Extinction rate of a population with splitting

Each site of an infinite chain is empty (0) or holds a particle (1). Strings of adjacent sites change as follows:
1 → 0 at rate 1
010 → 101 at rate 1
Bound the gap α above the empty state: the supremum of the rates at which the mean particle number decays exponentially from every finite start.

Bounds are rounded outwards (lower ones down, upper ones up). The percentage width comes from the printed bounds.

Let [w] count the occurrences of a pattern w, with * for any site, and let a prime denote the expected rate of change. Empty sites can be eliminated, as in [10] = [1] − [11]. Then
[1]′ = −2[11] + [111]
[11]′ = −2[11] + 2[1*1] − 2[111] − [1*11] − [11*1] + 2[1111]
[1*1]′ = [1] − 2[11] − 4[1*1] + 3[111] + 2[1**1] − 2[1111] − [1**11] + [1*111] − [11**1] + [111*1]
[111]′ = −3[111] + [1*11] + [11*1] − 2[1111] − 2[11*11] + 2[11111]

Lower bounds. These equations need not close. It is enough to find a combination F, at least a multiple of the particle number, with F′ ≤ −γF in every finite configuration; then α ≥ γ.
- F = [1] has F′ = −2[11] + [111]. On the configurations 1, 11, 101, 111, 1001, 1011, 1101, 1111, −F′/F is 0, 1.00, 0, 1.00, 0, 0.67, 0.67, 1.00. In general −F′ = [11] + [011] ≥ 0, which does not show decay.
- F = 15[1] − 8[11] − 4[1*1] + 4[111] = 7[1] + 4[01] + 4[001] has F′ = −4[1] − 6[11] + 7[111] − 8[1**1] + 12[1*11] + 12[11*1] − 16[1111] + 4[1**11] − 4[1*111] + 4[11**1] − 8[11*11] − 4[111*1] + 8[11111]. On the configurations 1, 11, 101, 111, 1001, 1011, 1101, 1111, −F′/F is 0.27, 0.64, 0.31, 0.59, 0.53, 0.42, 0.42, 0.56. In general −F′ − 0.26F = 0.1[1] + 1.08[11] + 0.04[011] + 1.04[0101] + 4[1001] + 2.96[1100] + 4[00011] + 4[01001] ≥ 0, so α ≥ 0.26.

Upper bounds. Ending the process once its particles span more than 3 sites only speeds the decay. The shapes 1, 11, 101, 111 then have the generator G = [[−2,0,1,0], [2,−2,0,0], [2,0,−4,0], [0,2,1,−3]]. The vector f = (11, 29, 8, 38) has −Gf = (14, 36, 10, 48) ≤ 1.28f, so α ≤ 1.28. Widths 2, 4, 6, 9, 12 with f optimized give 2.00, 0.738, 0.490, 0.416, 0.3975 (the last in 3 s).

An F with F′ ≥ −γF likewise gives α ≤ γ. Linear programs over the patterns up to each length, verified in integers, give:
length | α ≥ | α ≤ | seconds
1 | none | 1.00 | 0.2
2 | none | 0.764 | 0.2
3 | 0.290 | 0.618 | 0.2
4 | 0.343 | 0.506 | 0.2
5 | 0.378 | 0.454 | 0.3
6 | 0.3880 | 0.427 | 0.7
8 | 0.3909 | 0.405 | 9

So 0.3909 ≤ α ≤ 0.3975, a width of 1.7% of the upper bound. Of the lengths tried, 3 is the first to prove exponential extinction.